Josephson array at offset charge 2/5 on the maple-leaf lattice: moment bootstrap

On the infinite maple-leaf lattice (the 3.3.3.3.6 tiling, whose bonds form disjoint hexagons, disjoint triangles and dimers), each site has a phase θ and an integer charge n = −i∂/∂θ. A site has 2 hexagon bonds, 2 triangle bonds and 1 dimer bond. With ν = n − 2/5 and θ_ij = θ_i − θ_j,
H = ½ Σ ν_i² − 0.1 Σ_hexagon cos θ_ij − 0.2 Σ_triangle cos θ_ij − 0.3 Σ_dimer cos θ_ij.
Bound the ground-state energy per site, e.

Bounds and proved ranges are rounded outwards (lower ends down, upper ends up). Gaps come from the rounded bounds.

A first lower bound is an uncertainty relation. Let C + iS = 0.1 Σ_hexagon exp i(θ − θ_j) + 0.2 Σ_triangle exp i(θ − θ_j) + 0.3 exp i(θ − θ_dimer) around a site, so that C² + S² ≤ 0.81. For A = ν − i(0.6)S, A†A ≥ 0 reads ν² ≥ 0.6C − 0.36S². A site's energy is at least ½ν² − ½C ≥ 0.18C² − 0.2C − 0.1458, so e ≥ −0.202. Using instead ν² ≥ 0.16 and C ≤ 0.9 gives −0.37.

Trial states give the upper bounds −0.0419 from a mean-field product with ⟨n⟩ = 0.38 and |⟨exp iθ⟩| = 0.68; −0.0490 from a product of clusters of 4 sites.

The bootstrap works with the moments of a large periodic lattice's ground state, which stays a ground state when averaged over the space group, complex conjugation and the global phase. Let 1 be a neighbour of site 0 across a hexagon bond, 2 be a neighbour across a triangle bond and 3 be a neighbour across a dimer bond, with a prime for another such neighbour, and average over the choices. Products are Weyl-ordered. Then
e = ½⟨ν²⟩ − 0.1⟨cos(θ₀ − θ₁)⟩ − 0.2⟨cos(θ₀ − θ₂)⟩ − 0.15⟨cos(θ₀ − θ₃)⟩.
Minimizing this under constraints that the ground state obeys gives a lower bound. For any operators O, the matrix ⟨O†O′⟩ is positive (positivity), and ⟨[H, O]⟩ = 0 (stationarity). As no O can lower the energy, the matrix G(O, O′) = ½⟨O†[H, O′] + O′†[H, O]⟩ is positive too (stability). For example,
⟨[H, ν₀ exp i(θ₀ − θ₁)]⟩ = −0.05 − 0.05⟨cos(θ₁ − θ₁′)⟩ − 0.2⟨cos(θ₁ − θ₂)⟩ − 0.15⟨cos(θ₁ − θ₃)⟩ − ⟨ν₀ν₁ cos(θ₀ − θ₁)⟩ + ⟨ν₀² cos(θ₀ − θ₁)⟩ + 0.05⟨cos(2θ₀ − 2θ₁)⟩ + 0.05⟨cos(2θ₀ − θ₁ − θ₁′)⟩ + 0.2⟨cos(2θ₀ − θ₁ − θ₂)⟩ + 0.15⟨cos(2θ₀ − θ₁ − θ₃)⟩ = 0
⟨[H, ν₀ exp i(θ₀ − θ₂)]⟩ = −0.1 − 0.1⟨cos(θ₁ − θ₂)⟩ − 0.1⟨cos(θ₂ − θ₂′)⟩ − 0.15⟨cos(θ₂ − θ₃)⟩ − ⟨ν₀ν₂ cos(θ₀ − θ₂)⟩ + ⟨ν₀² cos(θ₀ − θ₂)⟩ + 0.1⟨cos(2θ₀ − 2θ₂)⟩ + 0.1⟨cos(2θ₀ − θ₁ − θ₂)⟩ + 0.1⟨cos(2θ₀ − θ₂ − θ₂′)⟩ + 0.15⟨cos(2θ₀ − θ₂ − θ₃)⟩ = 0
G(exp(iθ), exp(iθ)) = 1/2 + ⟨ν⟩
G(exp(−iθ), exp(−iθ)) = 1/2 − ⟨ν⟩
G(exp i(θ₀ − θ₁), exp i(θ₀ − θ₁)) = 1

The first rung is positivity for the operators 1, ν₀, and ν_j and exp ±iθ_0j for the 5 neighbours j of site 0. Later rungs add stationarity and stability, which grow with the moments in use, and these groups of operators (not counting any that the first rung has):
phases (30 operators): exp iθ within three steps
far (41 operators): ν and exp iθ_ij on bonds with an end within one step
two-step (38 operators): exp iθ_ik for two-step paths ijk that contain site 0
doubles (10 operators): exp 2iθ_ij on bonds at site 0
kicks (64 operators): exp iθ_i times 1, ν_i, ν_j or exp iθ_ij, and adjoints, on the same bonds
currents (20 operators): ν_i exp ±iθ_ij there
integers: ⟨O†N(N − 1)O′⟩ is positive for phase factors O, as N = n₀ or n₀ + n_j is a whole number
Each dual certificate is checked in interval arithmetic. Its residual is controlled by a priori bounds from ⟨ν²⟩ ≤ 1.1, which holds because e is at most the energy of n = 0.

Each row keeps the earlier constraints. Where there was a choice, the first column shows the gap that each candidate would leave, and the best was taken. Gaps to −0.0490 are relative to the best trial state's gain over the state n = 0, which is 0.08 + 0.0490 = 0.1290.
gap if added | added | moments | largest matrix | e ≥ | gap | seconds (other candidates excluded)
– | first rung | 52 | 17 | −0.1487 | 77% | 0.01
phases 77%, far 72%, two-step 65%, doubles 56%, kicks 45%, currents 45%, integers 74%, stationarity 77%, stability 77% | kicks | 249 | 32 | −0.1069 | 45% | 0.08
phases 45%, far 44%, two-step 44%, doubles 45%, currents 45%, integers 37%, stationarity 44%, stability 45% | integers | 425 | 32 | −0.0968 | 37% | 0.1
phases 37%, far 35%, two-step 36%, doubles 37%, currents 31%, stationarity 35%, stability 37% | currents | 443 | 37 | −0.0887 | 31% | 0.2
phases 31%, far 25%, two-step 24%, doubles 29%, stationarity 30%, stability 31% | two-step | 1816 | 75 | −0.0806 | 24% | 3
phases 24%, far 23%, doubles 24%, stationarity 24%, stability 24% | far | 2357 | 108 | −0.0788 | 23% | 6
phases 23%, doubles 22%, stationarity 22%, stability 23% | doubles | 2635 | 118 | −0.0774 | 22% | 10
phases 22%, stationarity 21%, stability 22% | stationarity | 2635 | 118 | −0.0766 | 21% | 11
phases 21%, stability 21% | phases | 2853 | 118 | −0.0766 | 21% | 12
– | stability | 3580 | 118 | −0.0766 | 21% | 25
The last rung has 328 stationarity equations. Its gap is 34% without integers, 30% without currents, 23% without two-step, 23% without far, 22% without doubles, 22% without stationarity and still 21% without any one of kicks, phases or stability.

Some optimal moments of the first and last rungs follow. They are uncertified, and quantities at an optimum use their unrounded values. Extremizing a moment on the last rung, with the energy held below the best trial state's, proves a range for it. A dash marks a first-rung moment that isn't in e, or a range that wasn't calculated.
moment | first rung | last rung | proved range
⟨ν⟩ | – | −0.03 | −0.22 to 0.20
⟨ν²⟩ | 0.18 | 0.32 | 0.25 to 0.43
⟨cos(θ₀ − θ₁)⟩ | 0.52 | 0.50 | 0.27 to 0.58
⟨cos(θ₀ − θ₂)⟩ | 0.529 | 0.523 | –
⟨cos(θ₀ − θ₃)⟩ | 0.547 | 0.541 | –
⟨ν₀ν₁⟩ | – | −0.031 | –
⟨cos(2θ₀ − 2θ₁)⟩ | – | 0.046 | –
The mean charge ⟨n⟩ = ⟨ν⟩ + 2/5 is strictly between 0 and 1, which excludes a Mott insulator of integer filling. In all, −0.0766 ≤ e ≤ −0.0490. Fitted to the last rung's moments, the operator A ≈ ν₀ + 0.026 − 0.2i Σ_hexagon sin θ_0j − 0.26i Σ_triangle sin θ_0j − 0.32i Σ_dimer sin θ_0j + 0.077i Σ_hexagon sin 2θ_0j + 0.075i Σ_triangle sin 2θ_0j + 0.083i Σ_dimer sin 2θ_0j has ⟨A†A⟩ = 0.019 before rounding, against 0.32 for its first term alone, so its square is a nearly tight constraint.

With kicks, integers, currents, two-step and far added, at other Josephson couplings:
factor | e ≥ | trial state's e | ⟨ν⟩
1/4 | 0.0713 | 0.0771 | −0.41 to −0.04
1/2 | 0.030 | 0.047 | −0.33 to 0.16
2 | −0.346 | −0.293 | −0.35 to 0.33
4 | −0.980 | −0.929 | −0.33 to 0.33